Vibrational levels v = 0 to 7 of ⁷⁴Ge⁷²Ge

The ³Σ⁻ state of ⁷⁴Ge⁷²Ge, not rotating and with electron spin ignored, is modelled in cm⁻¹ on the whole line by

H = −0.6659 d²/dx² + V, V = 33410y² − 1100y³ + 1200y⁴ − 700y⁵, y = 1 − e⁻ˣ < 1.

Here x = 1.2(r − 2.381) for a bond length r in Å, and the reduced mass 36.454 u gives the kinetic coefficient K = 0.6659. V was fitted to CCSD(T)/def2-TZVPP energies from 2.17 to 2.75 Å (rms error 0.6 cm⁻¹ about its unrounded minimum) and made to keep a single well outside that range; the rounded numbers define H.

Enclose the eigenvalues E₀ < … < E₇. Could a single Morse curve have these 8 levels? All claims are about this model, not about experiment.

Bounds, including derived ones and any figure marked "at least", are rounded outwards (lower ones down, upper ones up). Unless stated otherwise, widths and differences come from the printed numbers.

A lower bound on E₇ from a trial function needs one on E₈ first. The Morse curve M = 32800y² lies under V, since V − M ≈ 610y² − 1100y³ + 1200y⁴ − 700y⁵ is never negative for y ≤ 1 (Sturm's theorem). Its levels, 295.5775(v + ½) − 0.6659(v + ½)², are lower bounds by the min–max principle: E₀ ≥ 147.6, E₁ ≥ 441.8, E₂ ≥ 734.7, E₃ ≥ 1026.3, E₄ ≥ 1316.6, E₅ ≥ 1605.5, E₆ ≥ 1893.1, E₇ ≥ 2179.3 and E₈ ≥ 2464.2.

As trial functions take φ_v = exp(−(223.55 − v)x − 224.2e⁻ˣ) L_v^(447.1 − 2v)(448.4e⁻ˣ), with L a Laguerre polynomial. They are the eigenfunctions of a Morse curve close to 33472(y − 0.000669)², and their mean energies ε and variances σ² are rational. Kato's inequalities, ε − σ²/(β − ε) ≤ E_v ≤ ε + σ²/(ε − α) for E_(v−1) ≤ α < ε < β ≤ E_(v+1), pass each level's best bound so far to its neighbour. Going down, the first step is 2199.9486 − 18.21/(2464.2 − 2199.9486) for E₇. Going up from E₀ ≤ 149.013, the first step is 445.9898 + 7.338/296.9768 for E₁.

v | ε | σ² | lower | upper
0 | 149.0126 | 3.192 | 149.001 | 149.013
1 | 445.9898 | 7.338 | 445.965 | 446.015
2 | 741.6398 | 8.079 | 741.612 | 741.668
3 | 1035.9616 | 7.068 | 1035.937 | 1035.986
4 | 1328.9542 | 5.951 | 1328.933 | 1328.975
5 | 1620.6169 | 6.360 | 1620.594 | 1620.639
6 | 1910.9486 | 9.911 | 1910.914 | 1910.983
7 | 2199.9486 | 18.21 | 2199.879 | 2200.012

Lehmann's method uses all functions at once: if (H − λ)(H − 2464.2) is negative on a j-dimensional space, at least j levels lie between λ and 2464.2, and as at most 8 lie below that, E_(8−j) > λ. Take exp(−(216.55 + k)x − 224.2e⁻ˣ) for k = 0, …, N − 1, which span φ₀ to φ₇ at N = 8. With Ritz values from above, the widths for some of the levels, in parts per million of the fundamental (297.0 cm⁻¹), are as follows. The first row is the table above, and the others are taken before rounding. Only the first row's time includes optimizing the exponents.

functions | E₀ | E₁ | E₃ | E₅ | E₆ | E₇ | time
one each | 40 | 170 | 160 | 150 | 230 | 450 | 700 ms
N = 8 | <0.001 | <0.001 | 0.12 | 18 | 44 | 190 | 10 ms
N = 12 | <0.001 | <0.001 | <0.001 | <0.001 | 0.0011 | 0.027 | 10 ms
N = 16 | <0.001 | <0.001 | <0.001 | <0.001 | <0.001 | <0.001 | 20 ms

For v = 2, 3 and 4, ε is provably below E_v (by up to 0.0027), so the mean alone would have been a false upper bound. The best of these enclosures for ⁷⁴Ge⁷²Ge, rounded outwards, are:

v | E_v | E_v − 2E_(v−1) + E_(v−2)
0 | [149.00217, 149.00218] | –
1 | [445.98653, 445.98654] | –
2 | [741.64089, 741.64090] | [−1.33002, −1.32998]
3 | [1035.96431, 1035.96432] | [−1.33096, −1.33092]
4 | [1328.95583, 1328.95584] | [−1.33192, −1.33188]
5 | [1620.61454, 1620.61455] | [−1.33283, −1.33279]
6 | [1910.93952, 1910.93953] | [−1.33375, −1.33371]
7 | [2199.92987, 2199.92988] | [−1.33465, −1.33461]

A Morse spectrum has equal second differences, so these levels are not one. Extrapolating it from the lowest three gives 21E₂ − 35E₁ + 15E₀ for v = 7. That lies in [2199.96234, 2199.96305], and is too high by at least 0.032 cm⁻¹.

Gaps and ratios use the printed bounds unless stated. Intermediate decimals and uncertified values are each rounded from full precision.